A parabolic quantum dot with Dresselhaus coupling in a magnetic field

An electron in the continuum plane has H = ½π² + 1.125r² + 0.75(σ_xπ_x − σ_yπ_y) − 0.1σ_z, with π = p + 2(−y, x) for a field B = 4, Pauli matrices σ and ħ = m = e = 1. Enclose E, the lowest level with J = L_z − σ_z/2 = 3/2.

Bounds, including intermediate ones, are rounded outwards (lower ones down, upper ones up). Relative gaps and percentages come from the printed numbers.

The Fock–Darwin frequencies are Ω = √(2.25 + 4) = 2.5 and Ω ± B/2 = 4.5 and 0.5. With n₊ and n₋ circular quanta, L_z = n₊ − n₋ and the energy is 2.5 + 4.5n₊ + ½n₋ − 0.1σ_z. The coupling raises n₊ while turning ↓ to ↑, with the squared element (0.75·4.5)²(n₊ + 1)/2.5 = 4.55625(n₊ + 1), and raises n₋ while turning ↑ to ↓, with 0.05625(n₋ + 1). The sector is a chain with energies aᵢ and bonds bᵢ from i to i + 1:
i | n₊, n₋, spin | aᵢ | bᵢ²
0 | 1, 0, ↓ | 7.1 | 9.1125
1 | 2, 0, ↑ | 11.4 | 0.05625
2 | 2, 1, ↓ | 12.1 | 13.66875
3 | 3, 1, ↑ | 16.4 | 0.1125
4 | 3, 2, ↓ | 17.1 | 18.225
5 | 4, 2, ↑ | 21.4 | 0.16875
6 | 4, 3, ↓ | 22.1 | 729/32

Read as a gauge field, the coupling costs 0.5625, and the diamagnetic inequality gives H ≥ 1.5 − 0.5625 − 0.1 = 0.8375. Completing a square on each mode instead leaves 2.5 + 0.1 − 1.0125 for ↓ and 2.5 − 0.1 − 0.1125 for ↑, so H ≥ 1.5875.

Cutting the chain gives upper bounds. For lower bounds, Cauchy–Schwarz trades each bond b of the tail for shifts −w and −b²/w of its two sites. If the tail then stays above ε, there are at most as many levels below ε as negative pivots dᵢ = aᵢ − ε − bᵢ²/dᵢ₊₁.

Keep 3 sites, with w alternating between 1.3 and 0.012 from b₂ on. Site 3 becomes 16.4 − 0.012 − 13.66875/1.3 ≥ 5.87357, and site 4 becomes 17.1 − 1.3 − 0.1125/0.012 ≥ 6.42500. Every two sites these rise by 1.5 and 0.31. At ε = 5.54167:
  d₂ = 6.55833 − 1.3 ≈ 5.25833
  d₁ = 5.85833 − 0.05625/5.25833 ≈ 5.8476327
  d₀ = 1.55833 − 9.1125/5.8476327 ≈ 0.0000071
With no negative pivots, E ≥ 5.54167. The plain cut at ε = 5.54213 has
  d₂ = 6.55787
  d₁ = 5.85787 − 0.05625/6.558 ≈ 5.849293
  d₀ = 1.55787 − 9.1125/5.849293 ≈ −0.000011
With one negative pivot, E ≤ 5.54213.

Keep 5 sites, with w alternating between 1.2 and 0.012 from b₄ on. Site 5 becomes 21.4 − 0.012 − 18.225/1.2 ≥ 6.200500000, and site 6 becomes 22.1 − 1.2 − 0.16875/0.012 ≥ 6.837500000. Every two sites these rise by 1.2 and 0.31. At ε = 5.541692542:
  d₄ = 11.558307458 − 1.2 ≈ 10.3583
  d₃ = 10.858307458 − 0.1125/10.3583 ≈ 10.8474466
  d₂ = 6.558307458 − 13.66875/10.8474466 ≈ 5.2982183
  d₁ = 5.858307458 − 0.05625/5.2982183 ≈ 5.8476906814
  d₀ = 1.558307458 − 9.1125/5.8476906814 ≈ 0.00000000015
With no negative pivots, E ≥ 5.541692542. The plain cut at ε = 5.541692598 has
  d₄ = 11.558307402
  d₃ = 10.858307402 − 0.1125/11.558 ≈ 10.848574
  d₂ = 6.558307402 − 13.66875/10.848574 ≈ 5.2983492
  d₁ = 5.858307402 − 0.05625/5.2983492 ≈ 5.8476908877
  d₀ = 1.558307402 − 9.1125/5.8476908877 ≈ −0.00000000087
With one negative pivot, E ≤ 5.541692598.

In exact arithmetic, with gaps relative to the oscillator energy 2.5:
sites | first w | lower | upper | relative gap | seconds
1 | 1.6 | 5.4 | 7.2 | 0.72 | 0.03
2 | 0.012 | 5.5414 | 5.5440 | 0.0010 | 0.03
3 | 1.3 | 5.54167 | 5.54213 | 1.8e-4 | 0.03
4 | 0.012 | 5.54169248 | 5.54169308 | 2.4e-7 | 0.04
5 | 1.2 | 5.541692542 | 5.541692598 | 2.2e-8 | 0.04

The eigenstate's weights on sites 0 to 4 are about 0.7892, 0.2103, 4.2e-4, 4.9e-5 and 5.1e-8 (uncertified). They give ⟨σ_z⟩ ≈ −0.579. Second-order perturbation theory from site 0 gives 7.1 − 9.1125/4.3 ≈ 4.981, which is below the best lower bound by 22% of 2.5.

The lowest level at six values of J:
J | without the coupling | lower | upper
3/2 | 7.1 | 5.54169 | 5.54170
1/2 | 2.6 | 1.71871 | 1.71872
−1/2 | 2.4 | 2.07071 | 2.07072
−3/2 | 2.9 | 2.48360 | 2.48361
−5/2 | 3.4 | 2.91495 | 2.91496
−7/2 | 3.9 | 3.35638 | 3.35639
Of these, J = 1/2 is the lowest. Any other J has n₊ ≥ 2 or n₋ ≥ 4, so its quanta carry at least 2. Completing squares with a share 0.7 of that energy absorbs the coupling, and leaves at least 2.5 + 0.3·2 + min(0.1 − 1.0125/0.7, −0.1 − 0.1125/0.7) ≥ 1.753, so J = 1/2 is the ground state.